O(2) quantum rotors on the diamond lattice

Each site of the infinite diamond lattice has a unit vector n with 2 components, whose squared angular momentum L² has levels l². A site has 4 neighbours.
H = ½ Σ L_i² − ¼ Σ_⟨ij⟩ n_i·n_j.
Bound the ground-state energy per site, e.

Bounds are rounded outwards (lower ones down, upper ones up). Gaps come from the printed bounds.

Write the coupling as −½n·γn, where the matrix γ has 1/4 on bonds. Then −1 ≤ γ ≤ 1, and dropping L² gives e ≥ −1/2. Next give each bond the share |γ_ij| of its ends' kinetic energy. Its ground state is rotation invariant, and there it is |γ_ij| times the pendulum L² − cos θ, with cos θ = n_i·n_j, which is tridiagonal on the zonal harmonics C_l, since cos θ C_l = ½(C_(l+1) + C_|l−1|). Its off-diagonal entries are negative, so putting any positive numbers in place of the C_l bounds it by the least ratio of a row's value to its C_l. Successive ratios C_l/C_(l−1) = 0.379, 0.115, 0.0564, 1, 1, … give at least −0.379. The shares add up to ½ per site, so e ≥ −0.190.

Completing a square gives L_i² ≥ div F_i − F_i² for any tangent field F_i. For a matrix B = b(γ), let F_i be the part of (Bn)_i tangent to the sphere, and s = n_i·(Bn)_i. Then L_i² ≥ B_ii − s + s² − (Bn)_i², and s² − s ≥ −1/4. What is left of H is a quadratic form in unit vectors, which its extreme eigenvalue bounds, so
e ≥ ½ tr b − 1/8 − ½ max(b² + γ),
with the trace taken per site and the maximum over −1 ≤ γ ≤ 1. Closed walks give tr γ² = 4/4² = 1/4, tr γ⁴ = 28/4⁴ and tr γ⁶ = 256/4⁶, while tr γ = tr γ³ = tr γ⁵ = 0.
b = 0.874 − 0.572γ has tr b = 0.874 and b² + γ = 0.763876 + 0.000144γ + 0.327184γ² ≤ 1.0913, so e ≥ −0.234.
b = 1.001 − 0.578γ − 0.268γ² has tr b = 0.934 and b² + γ = 1.002001 − 0.157156γ − 0.202452γ² + 0.309808γ³ + 0.071824γ⁴ ≤ 1.0241, so e ≥ −0.171.
b = 1.006 − 0.496γ − 0.242γ² − 0.158γ³ has tr b = 0.9455 and b² + γ = 1.012036 + 0.002048γ − 0.240888γ² − 0.077832γ³ + 0.2153γ⁴ + 0.076472γ⁵ + 0.024964γ⁶ ≤ 1.0121, so e ≥ −0.159.
The spherical model's b = √(1 − γ) has tr b ≥ 0.9617 by Gauss quadrature, so e ≥ −0.145, which is the spin-wave energy less 1/8.

From above, independent rotors with |ψ|² = exp(κ cos θ) have ⟨cos θ⟩ = m(κ) = I₁(κ)/I₀(κ) and energy (1/8)κm − ½m². At κ = 1.8, m = 0.6620 and e ≤ −0.070. The bound from a Jastrow state, |ψ|² = exp(−1.5 × potential energy), is only −0.046.

The table collects the lower bounds, by the degree of b. Gaps to −0.070 are relative to the best trial state's |e|, 0.070.
method | e ≥ | gap | seconds
single bonds | −0.190 | 171% | –
degree 1 | −0.234 | 234% | 0.006
degree 2 | −0.171 | 144% | 0.007
degree 3 | −0.159 | 127% | 0.009
degree 5 | −0.148 | 111% | 0.02
degree 8 | −0.145 | 107% | 0.06
square root | −0.145 | 107% | 0.06
So −0.145 ≤ e ≤ −0.070. Second-order perturbation theory gives −(2 × 1/16)/2 ≈ −0.063, above a trial state. Spin waves give −1/2 + 1/2 × 0.962 ≈ −0.02, above a trial state.

With the coupling scaled, and the better lower bound's gap relative to the size of the upper bound:
factor | e ≥ (bonds) | e ≥ (square root) | e ≤ | state | gap
1/8 | −0.00389 | −0.00196 | −0.00096 | Jastrow | 104%
1/4 | −0.0153 | −0.0079 | −0.0037 | Jastrow | 114%
1/2 | −0.0570 | −0.0350 | −0.0140 | Jastrow | 150%
2 | −0.536 | −0.445 | −0.352 | product | 26%
4 | −1.327 | −1.164 | −1.059 | product | 9.9%
16 | −6.622 | −6.202 | −6.061 | product | 2.3%